Exact dimer ground states of a spin-(1, 1, ½, ½) chain with two dimers per cell

Each cell n ∈ ℤ has spins aₙ, bₙ, cₙ and dₙ of lengths 1, 1, ½ and ½ (ħ = 1), in that order. With Tₙ = aₙ + bₙ and Uₙ = cₙ + dₙ,

H = D + λV, D = Σₙ [0.5 Tₙ² + Uₙ²], V = Σₙ [dₙ·Tₙ₊₁ − bₙ₊₁·Tₙ − aₙ·Uₙ + bₙ·Uₙ].

Singlets on these dimers have energy 0. Bracket the range −λ₋ ≤ λ ≤ λ₊ in which no state is lower.

Bounds are rounded outwards (lower ones down, upper ones up), but values after ≈ are rounded to the nearest. Percentages come from the printed bounds.

If C is a spin, or a sum of spins, outside a dimer of total spin T, and has length at most ℓ, then −r T²/2 ≤ C·T ≤ ℓ T²/2, with r = 1 for ℓ = ½ and ℓ + 1 otherwise, the triplet being the worst case. H ≥ 0 as long as each dimer's term in D pays for its terms in λV.

For λ > 0, the terms of V, grouped by dimer, obey dₙ₋₁·Tₙ − bₙ₊₁·Tₙ ≥ −(1 + 1) Tₙ²/2 and bₙ·Uₙ − aₙ·Uₙ ≥ −(2 + 1) Uₙ²/2, so λ₊ ≥ 1/2. H is also the sum of the translates of

0.3 T₁² + 0.2 T₂² + U₁² + λ[d₁·T₂ − b₂·T₁ − a₁·U₁ + b₁·U₁],

which on a₁…b₂ first turns negative at |λ| = 0.8105 for total spin 0, 0.6902 for 1, 0.7758 for 2 and 0.8778 for 3 (and no sooner for any other), so λ₊ ≥ 0.69.

Any state with ⟨λV⟩ < 0 wins once |λ| > ⟨D⟩/|⟨V⟩|. Trial states that gained little or nothing are left out. As a product state that repeats every two cells, couple a₁ + c₁ (spin 3/2) with b₁ to total spin ½, pointing up, so that ⟨a₁·b₁⟩ = −5/3, ⟨b₁·c₁⟩ = −5/6, ⟨aᶻ₁⟩ = 5/9, ⟨cᶻ₁⟩ = 5/18 and ⟨bᶻ₁⟩ = −1/3; likewise a₂ + c₂ with b₂, pointing down; point d₁ up and d₂ down. Per cell this has ⟨D⟩ = 19/9 and ⟨V⟩ = −53/27, so λ₊ ≤ 57/53 ≈ 1.0755. The best state of a finite run, with singlets elsewhere, gives λ₊ ≤ 1 on a₁…d₁ (total spin 1), 0.9040 on a₁…b₂ (1), 0.8796 on c₁…b₃ (1) and 0.8706 on c₁…d₃ (0). Matrix-product states of bond dimension χ give λ₊ ≤ 2.8265/3.2718 ≤ 0.8639 (χ = 4), 2.4798/3.0078 ≤ 0.8245 (χ = 8), 1.1381/1.4890 ≤ 0.7644 (χ = 16) and 1.0231/1.3506 ≤ 0.7576 (χ = 32). The shares printed above for a₁…b₂ are rounded, so its optimized bound below is higher. Sharing each term among its copies in a cluster, equally or optimally, gives these lower bounds on λ₊:

best cluster tried of each length | equal shares | optimized | short of 0.7576 by | time
a₁…b₂ | 0.654 | 0.691 | 8.8% | 0.04 s
a₁…c₂ | 0.654 | 0.691 | 8.8% | 0.08 s
c₁…b₃ | 0.457 | 0.696 | 8.1% | 0.1 s
b₁…b₃ | 0.605 | 0.700 | 7.6% | 1 s
c₁…d₃ | 0.583 | 0.700 | 7.6% | 3 s

So 0.7 ≤ λ₊ ≤ 0.7576. The lower bound comes from the row b₁…b₃, and the upper from the state with χ = 32, by separate certificates that are not printed.

For λ < 0, the terms of −V, grouped by dimer, obey bₙ₊₁·Tₙ − dₙ₋₁·Tₙ ≥ −(2 + 1/2) Tₙ²/2 and aₙ·Uₙ − bₙ·Uₙ ≥ −(2 + 1) Uₙ²/2, so λ₋ ≥ 2/5. H is also the sum of the translates of

0.375 T₁² + 0.125 T₂² + U₁² + λ[d₁·T₂ − b₂·T₁ − a₁·U₁ + b₁·U₁],

which on a₁…b₂ first turns negative at |λ| = 0.7602 for total spin 0, 0.5194 for 1, 0.7357 for 2 and 0.8853 for 3 (and no sooner for any other), so λ₋ ≥ 0.519.

As a product state that repeats every cell, couple a₁ with b₂ to a singlet, so that ⟨a₁·b₂⟩ = −2; couple c₁ with d₁ to a singlet, so that ⟨c₁·d₁⟩ = −3/4. Per cell this has ⟨D⟩ = 2 and ⟨V⟩ = 2, so λ₋ ≤ 1. Finite runs give λ₋ ≤ 0.9055 on a₁…b₂ (total spin 1), 0.8481 on a₁…d₂ (0) and 0.8236 on c₁…d₃ (0). Matrix-product states give λ₋ ≤ 1.0097/1.4875 ≤ 0.6788 (χ = 8), 0.7938/1.2473 ≤ 0.6365 (χ = 16) and 0.7973/1.2571 ≤ 0.6343 (χ = 32). Clusters give these lower bounds on λ₋:

best cluster tried of each length | equal shares | optimized | short of 0.6343 by | time
a₁…b₂ | 0.484 | 0.519 | 18% | 0.05 s
a₁…c₂ | 0.484 | 0.519 | 18% | 0.07 s
c₁…b₃ | 0.450 | 0.522 | 18% | 0.2 s
b₁…b₃ | 0.477 | 0.522 | 18% | 2 s
b₁…c₃ | 0.477 | 0.522 | 18% | 6 s

So 0.522 ≤ λ₋ ≤ 0.6343. The lower bound comes from the row c₁…b₃, and the upper from the state with χ = 32, by separate certificates that are not printed.